Testing seven moments of two qubits

X, Y, Z are Pauli matrices. Does any state have these means?
  (a) ⟨X₁⟩ = −0.8, ⟨X₂⟩ = −0.8, ⟨Z₁⟩ = −0.3, ⟨X₁X₂⟩ = 1, ⟨Y₁Y₂⟩ = 0.6, ⟨Z₁X₂⟩ = 0, ⟨Z₁Z₂⟩ = −0.6
  (b) ⟨X₁⟩ = −0.8, ⟨X₂⟩ = −1, ⟨Z₁⟩ = −0.6, ⟨X₁X₂⟩ = 0.8, ⟨Y₁Y₂⟩ = 0, ⟨Z₁X₂⟩ = 0.6, ⟨Z₁Z₂⟩ = −0.2
  (c) ⟨X₁⟩ = −0.8, ⟨X₂⟩ = 1, ⟨Z₁⟩ = −0.6, ⟨X₁X₂⟩ = −0.8, ⟨Y₁Y₂⟩ = 0, ⟨Z₁X₂⟩ = −0.6, ⟨Z₁Z₂⟩ = 0
  (d) ⟨X₁⟩ = 0, ⟨X₂⟩ = 0.8, ⟨Z₁⟩ = 0.6, ⟨X₁X₂⟩ = 0, ⟨Y₁Y₂⟩ = 0.6, ⟨Z₁X₂⟩ = 1, ⟨Z₁Z₂⟩ = 0.1

(a) For A = x₁ + x₂·X₁ + x₃·X₂ + x₄·Z₁X₂ + x₅·iY₁Z₂ with real x, every state has ⟨A†A⟩ = xᵀMx ≥ 0. Here Mᵢⱼ is the real part of ⟨Oᵢ†Oⱼ⟩, for the operators O in A:
  M₁₁ = 1; M₁₂ = ⟨X₁⟩; M₁₃ = ⟨X₂⟩; M₁₄ = ⟨Z₁X₂⟩; M₁₅ = 0
  M₂₂ = 1; M₂₃ = ⟨X₁X₂⟩; M₂₄ = 0; M₂₅ = −⟨Z₁Z₂⟩
  M₃₃ = 1; M₃₄ = ⟨Z₁⟩; M₃₅ = ⟨Y₁Y₂⟩
  M₄₄ = 1; M₄₅ = 0
  M₅₅ = 1
With the given numbers, M = [[1, −0.8, −0.8, 0, 0], [−0.8, 1, 1, 0, 0.6], [−0.8, 1, 1, −0.3, 0.6], [0, 0, −0.3, 1, 0], [0, 0.6, 0.6, 0, 1]]. No principal 2 × 2 minor is negative. Completing squares,
  10xᵀMx = (1/10)(−3x₃ + 10x₄)² + (2/5)(5x₁ − 4x₂ − 4x₃)² + (2/5)(3x₂ + 3x₃ + 5x₅)² − (9/10)x₃².

The squared forms are independent, so a negative coefficient makes xᵀMx negative for some x, and no state has these means. For example, A = 1 − X₁ + 3X₂ + Z₁X₂ − iY₁Z₂ demands 13 − 2⟨X₁⟩ + 6⟨X₂⟩ + 2⟨Z₁X₂⟩ − 6⟨X₁X₂⟩ − 2⟨Z₁Z₂⟩ + 6⟨Z₁⟩ − 6⟨Y₁Y₂⟩ ≥ 0, but 13 − 2·(−0.8) + 6·(−0.8) − 6 − 2·(−0.6) + 6·(−0.3) − 6·0.6 = −0.4.

(b) With the given numbers, M = [[1, −0.8, −1, 0.6, 0], [−0.8, 1, 0.8, 0, 0.2], [−1, 0.8, 1, −0.6, 0], [0.6, 0, −0.6, 1, 0], [0, 0.2, 0, 0, 1]]. Completing squares,
  5xᵀMx = (1/5)(x₂ + 5x₅)² + (1/5)(3x₁ − 3x₃ + 5x₄)² + (1/5)(4x₁ − 5x₂ − 4x₃)² − (1/5)x₂².

No state has these means: A = 3 + 5X₁ − 3X₂ − 4Z₁X₂ − iY₁Z₂ demands 60 + 30⟨X₁⟩ − 18⟨X₂⟩ − 24⟨Z₁X₂⟩ − 30⟨X₁X₂⟩ + 10⟨Z₁Z₂⟩ + 24⟨Z₁⟩ + 6⟨Y₁Y₂⟩ ≥ 0, but 60 + 30·(−0.8) − 18·(−1) − 24·0.6 − 30·0.8 + 10·(−0.2) + 24·(−0.6) = −0.8.

(c) With the given numbers, M = [[1, −0.8, 1, −0.6, 0], [−0.8, 1, −0.8, 0, 0], [1, −0.8, 1, −0.6, 0], [−0.6, 0, −0.6, 1, 0], [0, 0, 0, 0, 1]]. Completing squares,
  5xᵀMx = 5x₅² + (1/5)(−4x₁ + 5x₂ − 4x₃)² + (1/5)(3x₁ + 3x₃ − 5x₄)².

No square has a negative coefficient, which proves nothing by itself. But the means are those of |↑↑⟩ + |↑↓⟩ − 2|↓↑⟩ − 2|↓↓⟩ (with Z = 1 on ↑), of squared norm 10.

(d) With the given numbers, M = [[1, 0, 0.8, 1, 0], [0, 1, 0, 0, −0.1], [0.8, 0, 1, 0.6, 0.6], [1, 0, 0.6, 1, 0], [0, −0.1, 0.6, 0, 1]]. Completing squares,
  10xᵀMx = (1/10)(10x₂ − x₅)² + (1/110)(20x₃ + 33x₅)² + (2/5)(5x₁ + 4x₃ + 5x₄)² − (2/55)(x₃ + 55x₄)² + 110x₄².

No state has these means: A = 2 − X₂ − Z₁X₂ + iY₁Z₂ demands 7 − 4⟨X₂⟩ − 4⟨Z₁X₂⟩ + 2⟨Z₁⟩ − 2⟨Y₁Y₂⟩ ≥ 0, but 7 − 4·0.8 − 4 + 2·0.6 − 2·0.6 = −0.2.